Kerr modes with pair hopping on the complete bipartite graph of 2 + 3 sites

The a are boson annihilation operators, with no limit on the numbers n = a†a. Enclose the lowest eigenvalue E₀ of
  (a) H = −2a₁†a₁ − 2a₂†a₂ − 2a₃†a₃ − 2a₄†a₄ − 2a₅†a₅ + 4a₁†²a₁² + 4a₂†²a₂² + 4a₃†²a₃² + 4a₄†²a₄² + 4a₅†²a₅² − (12a₁² + 12a₂² + 3a₃² + 3a₄² + 3a₅² + a₃†²a₁² + a₄†²a₁² + a₅†²a₁² + a₃†²a₂² + a₄†²a₂² + a₅†²a₂² + h.c.)
  (b) H = −8a₁†a₁ − 8a₂†a₂ − 8a₃†a₃ − 8a₄†a₄ − 8a₅†a₅ + 4a₁†²a₁² + 4a₂†²a₂² + 4a₃†²a₃² + 4a₄†²a₄² + 4a₅†²a₅² − (12a₁² + 12a₂² + 12a₃² + 12a₄² + 12a₅² + a₃†²a₁² + a₄†²a₁² + a₅†²a₁² + a₃†²a₂² + a₄†²a₂² + a₅†²a₂² + h.c.)
  (c) H = −8a₁†a₁ − 8a₂†a₂ − 8a₃†a₃ − 8a₄†a₄ − 8a₅†a₅ + 5a₁†²a₁² + 5a₂†²a₂² + 4a₃†²a₃² + 4a₄†²a₄² + 4a₅†²a₅² − (6a₁² + 6a₂² + 2a₃² + 2a₄² + 2a₅² + a₃†²a₁² + a₄†²a₁² + a₅†²a₁² + a₃†²a₂² + a₄†²a₂² + a₅†²a₂² + h.c.)

Bounds are rounded outwards (lower ones down, upper ones up). Percentages come from the rounded numbers as printed.

(a) With |A|² = A†A, put each term that changes the n's into a square:
  (1/15)|3a₁² − 5a₃²|² = (3/5)a₁†²a₁² + (5/3)a₃†²a₃² − (a₃†²a₁² + h.c.)
  (1/15)|3a₁² − 5a₄²|² = (3/5)a₁†²a₁² + (5/3)a₄†²a₄² − (a₄†²a₁² + h.c.)
  (1/6)|2a₁² − 3a₅²|² = (2/3)a₁†²a₁² + (3/2)a₅†²a₅² − (a₅†²a₁² + h.c.)
  (1/12)|3a₂² − 4a₃²|² = (3/4)a₂†²a₂² + (4/3)a₃†²a₃² − (a₃†²a₂² + h.c.)
  (1/6)|2a₂² − 3a₄²|² = (2/3)a₂†²a₂² + (3/2)a₄†²a₄² − (a₄†²a₂² + h.c.)
  (1/6)|2a₂² − 3a₅²|² = (2/3)a₂†²a₂² + (3/2)a₅†²a₅² − (a₅†²a₂² + h.c.)
  2|−6 + a₁²|² = 72 + 2a₁†²a₁² − (12a₁² + h.c.)
  (12/7)|−7 + a₂²|² = 84 + (12/7)a₂†²a₂² − (12a₂² + h.c.)
  (3/4)|−4 + a₃²|² = 12 + (3/4)a₃†²a₃² − (3a₃² + h.c.)
  (3/5)|−5 + a₄²|² = 15 + (3/5)a₄†²a₄² − (3a₄² + h.c.)
  (3/4)|−4 + a₅²|² = 12 + (3/4)a₅†²a₅² − (3a₅² + h.c.)
Since a†²a² = n(n − 1), what is left is −195 and a function of each whole number n:
  (2/15)n₁(n₁ − 1) − 2n₁ ≥ −128/15, at n₁ = 8
  (17/84)n₂(n₂ − 1) − 2n₂ ≥ −125/21, at n₂ = 5
  (1/4)n₃(n₃ − 1) − 2n₃ ≥ −5, at n₃ = 4
  (7/30)n₄(n₄ − 1) − 2n₄ ≥ −16/3, at n₄ = 5
  (1/4)n₅(n₅ − 1) − 2n₅ ≥ −5, at n₅ = 4
The squares are nonnegative, so adding all this gives E₀ ≥ −224.8191.

For an upper bound, take coherent states with α = (2.5, 2.5, 2, 2, 2), which replace each a and a† by its α. Then ⟨H⟩ = −2·6.25 − 2·6.25 − 2·4 − 2·4 − 2·4 + 4·39.0625 + 4·39.0625 + 4·16 + 4·16 + 4·16 − 24·6.25 − 24·6.25 − 6·4 − 6·4 − 6·4 − 2·25 − 2·25 − 2·25 − 2·25 − 2·25 − 2·25 = −216.5.

Hence −224.8191 ≤ E₀ ≤ −216.5, a gap of 3.8% of the trial energy's depth below the vacuum (at 0).

(b) Take
  |a₁² − a₃²|² = a₁†²a₁² + a₃†²a₃² − (a₃†²a₁² + h.c.)
  (1/20)|4a₁² − 5a₄²|² = (4/5)a₁†²a₁² + (5/4)a₄†²a₄² − (a₄†²a₁² + h.c.)
  (1/20)|4a₁² − 5a₅²|² = (4/5)a₁†²a₁² + (5/4)a₅†²a₅² − (a₅†²a₁² + h.c.)
  (1/20)|4a₂² − 5a₃²|² = (4/5)a₂†²a₂² + (5/4)a₃†²a₃² − (a₃†²a₂² + h.c.)
  |a₂² − a₄²|² = a₂†²a₂² + a₄†²a₄² − (a₄†²a₂² + h.c.)
  (1/20)|4a₂² − 5a₅²|² = (4/5)a₂†²a₂² + (5/4)a₅†²a₅² − (a₅†²a₂² + h.c.)
  (12/11)|−11 + a₁²|² = 132 + (12/11)a₁†²a₁² − (12a₁² + h.c.)
  (12/11)|−11 + a₂²|² = 132 + (12/11)a₂†²a₂² − (12a₂² + h.c.)
  (4/3)|−9 + a₃²|² = 108 + (4/3)a₃†²a₃² − (12a₃² + h.c.)
  (4/3)|−9 + a₄²|² = 108 + (4/3)a₄†²a₄² − (12a₄² + h.c.)
  (12/11)|−11 + a₅²|² = 132 + (12/11)a₅†²a₅² − (12a₅² + h.c.)
What is left is −612 and
  (17/55)n₁(n₁ − 1) − 8n₁ ≥ −3068/55, at n₁ = 13
  (17/55)n₂(n₂ − 1) − 8n₂ ≥ −3068/55, at n₂ = 13
  (5/12)n₃(n₃ − 1) − 8n₃ ≥ −85/2, at n₃ = 10
  (5/12)n₄(n₄ − 1) − 8n₄ ≥ −85/2, at n₄ = 10
  (9/22)n₅(n₅ − 1) − 8n₅ ≥ −475/11, at n₅ = 10
So E₀ ≥ −851.7455.

For an upper bound, take coherent states with α = (3.4, 3.4, 3, 3, 3). Then ⟨H⟩ = −8·11.56 − 8·11.56 − 8·9 − 8·9 − 8·9 + 4·133.6336 + 4·133.6336 + 4·81 + 4·81 + 4·81 − 24·11.56 − 24·11.56 − 24·9 − 24·9 − 24·9 − 2·104.04 − 2·104.04 − 2·104.04 − 2·104.04 − 2·104.04 − 2·104.04 = −811.2512.

Hence −851.7455 ≤ E₀ ≤ −811.2512, a gap of 5.0% of the trial energy's depth below the vacuum (at 0).

(c) Take
  |a₁² − a₃²|² = a₁†²a₁² + a₃†²a₃² − (a₃†²a₁² + h.c.)
  (1/12)|3a₁² − 4a₄²|² = (3/4)a₁†²a₁² + (4/3)a₄†²a₄² − (a₄†²a₁² + h.c.)
  (1/20)|4a₁² − 5a₅²|² = (4/5)a₁†²a₁² + (5/4)a₅†²a₅² − (a₅†²a₁² + h.c.)
  (1/12)|3a₂² − 4a₃²|² = (3/4)a₂†²a₂² + (4/3)a₃†²a₃² − (a₃†²a₂² + h.c.)
  |a₂² − a₄²|² = a₂†²a₂² + a₄†²a₄² − (a₄†²a₂² + h.c.)
  (1/20)|4a₂² − 5a₅²|² = (4/5)a₂†²a₂² + (5/4)a₅†²a₅² − (a₅†²a₂² + h.c.)
  (3/2)|−4 + a₁²|² = 24 + (3/2)a₁†²a₁² − (6a₁² + h.c.)
  (3/2)|−4 + a₂²|² = 24 + (3/2)a₂†²a₂² − (6a₂² + h.c.)
  (2/3)|−3 + a₃²|² = 6 + (2/3)a₃†²a₃² − (2a₃² + h.c.)
  (2/3)|−3 + a₄²|² = 6 + (2/3)a₄†²a₄² − (2a₄² + h.c.)
  (1/2)|−4 + a₅²|² = 8 + (1/2)a₅†²a₅² − (2a₅² + h.c.)
What is left is −68 and
  (19/20)n₁(n₁ − 1) − 8n₁ ≥ −21, at n₁ = 5
  (19/20)n₂(n₂ − 1) − 8n₂ ≥ −21, at n₂ = 5
  n₃(n₃ − 1) − 8n₃ ≥ −20, at n₃ = 4
  n₄(n₄ − 1) − 8n₄ ≥ −20, at n₄ = 4
  n₅(n₅ − 1) − 8n₅ ≥ −20, at n₅ = 4
So E₀ ≥ −170.

For an upper bound, take coherent states with α = (2, 2, 1.8, 1.8, 1.8). Then ⟨H⟩ = −8·4 − 8·4 − 8·3.24 − 8·3.24 − 8·3.24 + 5·16 + 5·16 + 4·10.4976 + 4·10.4976 + 4·10.4976 − 12·4 − 12·4 − 4·3.24 − 4·3.24 − 4·3.24 − 2·12.96 − 2·12.96 − 2·12.96 − 2·12.96 − 2·12.96 − 2·12.96 = −146.1888.

Hence −170 ≤ E₀ ≤ −146.1888, a gap of 16% of the trial energy's depth below the vacuum (at 0).